How strongly can an electron–hole liquid bind?

Electrons of charge −1 and mass 1 neutralize holes of charge 1 and principal masses 10, 10 and 100, in three dimensions, with Coulomb forces, in Hartree units. Both are fermions, whose numbers of flavours (spins and valleys, electrons first) are (1, 2), (2, 2), (4, 4), (8, 2) or (8, 4). We bound e, the least energy per hole over all numbers of particles.

The ratios of lower to upper bounds come from the printed numbers, and are rounded up.

Freeze one species, and let the other, with ν flavours and density ρ, move among them. By the Lieb–Thirring inequality its kinetic energy is at least K∫ρ^(5/3), with K = 0.3(6π²/(1.456ν))^(2/3)/m, where the geometric mean mass m is 1 for electrons and 21.55 for holes. Each step is rounded to the safe side.

Baxter's inequality bounds the whole Coulomb energy by −pΣ1/Dᵢ, Dᵢ being a moving particle's distance to the nearest frozen one, and p = 3. Add and subtract μ for each moving particle. Minimizing over ρ, the well (p/r − μ)₊ around each frozen particle costs at most w/√μ, with w = (π²/2)(0.6/K)^(3/2)p³. So e ≥ −μ − w/√μ.

Flavours | (1, 2) | (2, 2) | (4, 4) | (8, 2) | (8, 4)
electrons move: K | 3.547 | 2.235 | 1.408 | 0.8869 | 0.8869
w | 9.270 | 18.54 | 37.07 | 74.14 | 74.14
best μ | 2.78 | 4.41 | 7.00 | 11.1 | 11.1
e ≥ | −8.34 | −13.3 | −21.1 | −33.4 | −33.4
holes move: K | 0.1037 | 0.1037 | 0.06533 | 0.1037 | 0.06533
w | 1855 | 1855 | 3709 | 1855 | 3709
best μ | 95.1 | 95.1 | 151 | 95.1 | 151
e ≥ | −286 | −286 | −453 | −286 | −453

Thomas–Fermi theory keeps the screening. By Teller's theorem its molecules lie above their separate atoms. For an atom of charge z, any screened potential zχ(br)/r with χ(0) = 1 gives E ≥ −1.6π(0.6/K)^(3/2)z^(5/2)I/√b − z²bJ/2, with I = ∫χ^(5/2)dy/√y and J = ∫χ′²dy. The best b turns that into −cz^(7/3)/K.

χ(y) | I, a Beta function | J | c ≤
(1 − y)², cut at 1 | B(1/2, 6) = 0.7388 | 4/3 | 2.376
(1 − y)⁸, cut at 1 | B(1/2, 21) = 0.3891 | 64/15 | 2.283
(1 + y)^(−3/2) | B(1/2, 13/4) = 1.022 | 9/16 | 2.212
(1 + y)^(−11/2) | B(1/2, 53/4) = 0.4915 | 121/48 | 2.239

By the Lieb–Oxford inequality, exchange and correlation gain at most 1.64∫ρ^(4/3). A share x of the kinetic energy caps that at 1.64²/(4xK) for each moving particle. So e ≥ −a/(1 − x) − s/x, which at best is −(√a + √s)², with the atoms' a = 2.212/K and s = 0.6724/K. Finally, split H = (T₁ + θV) + (T₂ + (1 − θ)V) to use both kinetic energies. Bounds −A and −B go with the coupling's square, so e ≥ −θ²A − (1 − θ)²B, or −AB/(A + B) at best.

Flavours | (1, 2) | (2, 2) | (4, 4) | (8, 2) | (8, 4)
electrons move: a | 0.6237 | 0.9898 | 1.572 | 2.495 | 2.495
s | 0.1896 | 0.3009 | 0.4776 | 0.7582 | 0.7582
e ≥ | −1.51 | −2.39 | −3.79 | −6.01 | −6.01
holes move: a | 21.34 | 21.34 | 33.86 | 21.34 | 33.86
s | 6.485 | 6.485 | 10.30 | 6.485 | 10.30
e ≥ | −51.4 | −51.4 | −81.6 | −51.4 | −81.6
electrons' θ, by Teller | 0.97 | 0.96 | 0.96 | 0.90 | 0.93
e ≥, both, by Baxter | −8.11 | −12.8 | −20.2 | −30.0 | −31.2
e ≥, both, by Teller | −1.47 | −2.29 | −3.63 | −5.39 | −5.60

From above, distant excitons with a spherical 1s orbital and the direction-averaged reduced mass 100/107 give e ≤ −0.4672. Fermi seas at hole density n give tn^(2/3) − un^(1/3), or −u²/(4t) at best.

Flavours | (1, 2) | (2, 2) | (4, 4) | (8, 2) | (8, 4)
t, kinetic | 4.692 | 3.005 | 1.893 | 1.273 | 1.224
u, exchange | 1.593 | 1.401 | 1.112 | 1.127 | 0.9910
e ≤, seas | −0.135 | −0.163 | −0.163 | −0.249 | −0.200
best lower/best upper | 3.15 | 4.91 | 7.77 | 11.6 | 12.0

So the matter is stable, and its binding is known to within a factor that runs from 3.15 to 12.0.